Is there a gap in a qutrit chain with the moves 01 ↔ 20, 02 ↔ 10 and 11 ↔ 21?

Each site of an infinite chain has the states |0⟩, |1⟩, |2⟩, and H = Σhᵢ, where hᵢ acts on 2 consecutive sites as P₁ + P₂ + P₃ + (1/2)P₄, with orthogonal projectors on
P₁: 3|01⟩ − 2|20⟩
P₂: |02⟩ + 2|10⟩
P₃: 2|11⟩ − |21⟩
P₄: |12⟩
Bound Δ, the infimum of the positive spectrum over all finite defects and domain walls between zero-energy states.

All bounds are rounded outwards (lower ones down, upper ones up). The percentage width comes from the printed bounds, as does the percentage after “at least”, which is rounded down.

The moves conserve the count N(1) + N(2). Up to period 3, the repeating patterns on which no term acts are 0 and 2.

Upper bounds. H maps a finite defect in such patterns only to other shapes and positions of it, and any positive level among these is at least Δ (z is the Bloch phase per step, tried at ±1). A search of hundreds of defects for low levels gave this example:
- …000 1 000… and …000 2 000… form a closed class, which travels in steps of 2. On it 65H = [[97,−30+26z⁻¹], [−30+26z,33]]. At z = −1 the lowest level is (65 − 8√65)/65 ≤ 0.00772213.

On 3 sites, h₁+h₂ splits the strings on which it acts into connected classes:
001 020 100: [[45,−30,0], [−30,33,26], [0,26,52]]/65, characteristic polynomial x(65x² − 130x + 61), eigenvalues 0, (65 − 2√65)/65, (65 + 2√65)/65
002 010 200: [[13,26,0], [26,97,−30], [0,−30,20]]/65, characteristic polynomial x(65x² − 130x + 29), eigenvalues 0, (65 − 6√65)/65, (65 + 6√65)/65
011 021 101 120 201 220: [[194,−52,0,0,−60,0], [−52,52,52,0,0,0], [0,52,194,−60,0,0], [0,0,−60,105,0,0], [−60,0,0,0,130,−60], [0,0,0,0,−60,40]]/130, eigenvalues 0.0160, 0.151, 0.630, 1.01, …
012 022 102 110 202 210: [[155,0,0,0,−60,0], [0,26,52,0,0,0], [0,52,130,52,0,0], [0,0,52,208,0,−52], [−60,0,0,0,66,52], [0,0,0,−52,52,130]]/130, eigenvalues 0.0136, 0.110, 0.813, 1.12, …
111 121 211 221: [[16,−4,−4,0], [−4,7,0,0], [−4,0,10,−4], [0,0,−4,2]]/10, characteristic polynomial 250x⁴ − 875x³ + 900x² − 275x + 4, eigenvalues 0.0153, 0.524, 1.04, 1.92
112 212: [[13,−4], [−4,7]]/10, eigenvalues 1/2, 3/2
122: 1/2

Lower bounds. Let εₘ be the least nonzero level of m consecutive terms with open ends. Terms more than 1 apart commute, so their products are ≥ 0, and ‖h‖ ≤ 1. Squaring the block and adding its translates, as Knabe did, then gives Δ ≥ (mεₘ − 1)/(m − 1), which no length below makes positive. More flexibly, a semidefinite program makes Σᵢⱼhᵢhⱼ/(m − |i − j|) − γΣhᵢ/m + Y⊗1 − 1⊗Y ≥ 0 on the block, where Y acts on the excited states of m − 1 terms, within each class of strings that they connect. Over all translates Y cancels and only distant products are missing, so H² ≥ γH and Δ ≥ γ.
m | largest matrix | εₘ ≥ | in the class of | unknowns in Y | γ | seconds
2 | 6 | 0.0136 | 012 | 4 | fails (≈ −0.92) | 0.03
3 | 16 | 0.00990 | 0012 | 62 | fails (≈ −0.055) | 0.06
4 | 40 | 0.0105 | 00012 | 490 | 0.00772211 | 0.3
5 | 120 | 0.00885 | 000012 | – | not run | 0.05

What mattered at m = 4. Each version of that inequality is limited by a worst block state (uncertified), whose products at distance 0, 1, … add up to about the best γ, in units of its energy. With Y = 0 it has 39, 54, 7, <1% of its energy on successive terms, whereas Y forces equal shares.
version | % of its energy in the leading parts of h | products by distance | γ
Y = 0 | P₂: 62, P₃: 32, P₄: 3, P₁: 3 | 0.985, −1.356, 0.103, 0.004 | none
no products beyond distance 1 | P₃: 37, P₂: 33, P₁: 30, P₄: <1 | 0.997, −1.325 | none
full | P₁: 50, P₂: 50 | 1.0000, −0.9923, ≈0, ≈0 | 0.00772211

So 0.00772211 ≤ Δ ≤ 0.00772213, a width of under 0.001% of the upper bound. The level ε₅ exceeds Δ by at least 14%.